Quantum Max Cut on an octahedron

On 6 qubits, hᵢⱼ = (1 − SWAPᵢⱼ)/2 projects on a singlet. Bound the top eigenvalue λ of Σ hᵢⱼ over the 12 edges 1–2, 1–3, 1–4, 1–5, 2–3, 2–5, 2–6, 3–4, 3–6, 4–5, 4–6, 5–6.

Bounds are rounded outwards (lower ones down, upper ones up). Percentages come from the printed bounds, and the share of λ that the matching achieves is rounded down.

Any state's score bounds λ from below. A maximum cut, {1,3,5,6} | {2,4}, misses 1–3, 1–5, 3–6, 5–6, and scores 8/2 as a product state. Singlets on the matching 1–5, 2–6, 3–4 leave 1/4 on the other edges, and score 3 + 9/4 = 5.25.

From above, a star of d edges has Σh ≤ (d+1)/2, so the positive parts of 2⟨h⟩ − 1 form a fractional matching. Its dual, yᵢ + yⱼ ≥ 1 with y = 1/2 on every vertex, gives λ ≤ (12 + 3)/2 = 7.5.

Squares of Hermitian operators are nonnegative, and expand by h² = h and {hᵢⱼ, hᵢₖ} = (hᵢⱼ + hᵢₖ − hⱼₖ)/2. Images are under the 48 symmetries generated by (1 2)(4 6), (3 5) and (2 3)(4 5).
  (2 − (h₁₂ + h₁₃ + h₁₄ + h₁₅))² = 4 − 1.5(h₁₂ + h₁₃ + h₁₄ + h₁₅) − 0.5(h₂₃ + h₂₄ + h₂₅ + h₃₄ + h₃₅ + h₄₅), weight 1, 6 images
The weighted sum is ≥ 0, with constant 6×4 = 24. Dropping non-edges, each coefficient of −h should reach 4:
  12 edges like 1–2: 2×1.5 + 2×0.5 = 4
So λ ≤ 24/4 = 6.

An eigenstate of total spin 0 attains this, so λ = 6 exactly, and the stars are 25% off. At level k of a hierarchy, a semidefinite program finds the best sum of squares of degree-k polynomials in Paulis or swaps:
  Pauli level 1 (2 moments): λ ≤ 7.5001, 25% off
  swap level 1 (6 moments): λ ≤ 6.00001, <0.001% off

Total spin 3 scores 0. For each lower total spin S, the top eigenvalue, and its bound from swap level 1 with ⟨hS²⟩ = S(S+1)⟨h⟩ imposed:
  S = 2, irrep [5,1], dimension 6 − 1 = 5: 3; bound 3.001
  S = 1, irrep [4,2], dimension 15 − 6 = 9: 5; bound 5.001
  S = 0, irrep [3,3], dimension 20 − 15 = 5: 6; bound 6.001
Only S = 0 has a bound reaching λ.

By the printed squares alone, the matching achieves 5.25/6 ≥ 87.5% of λ.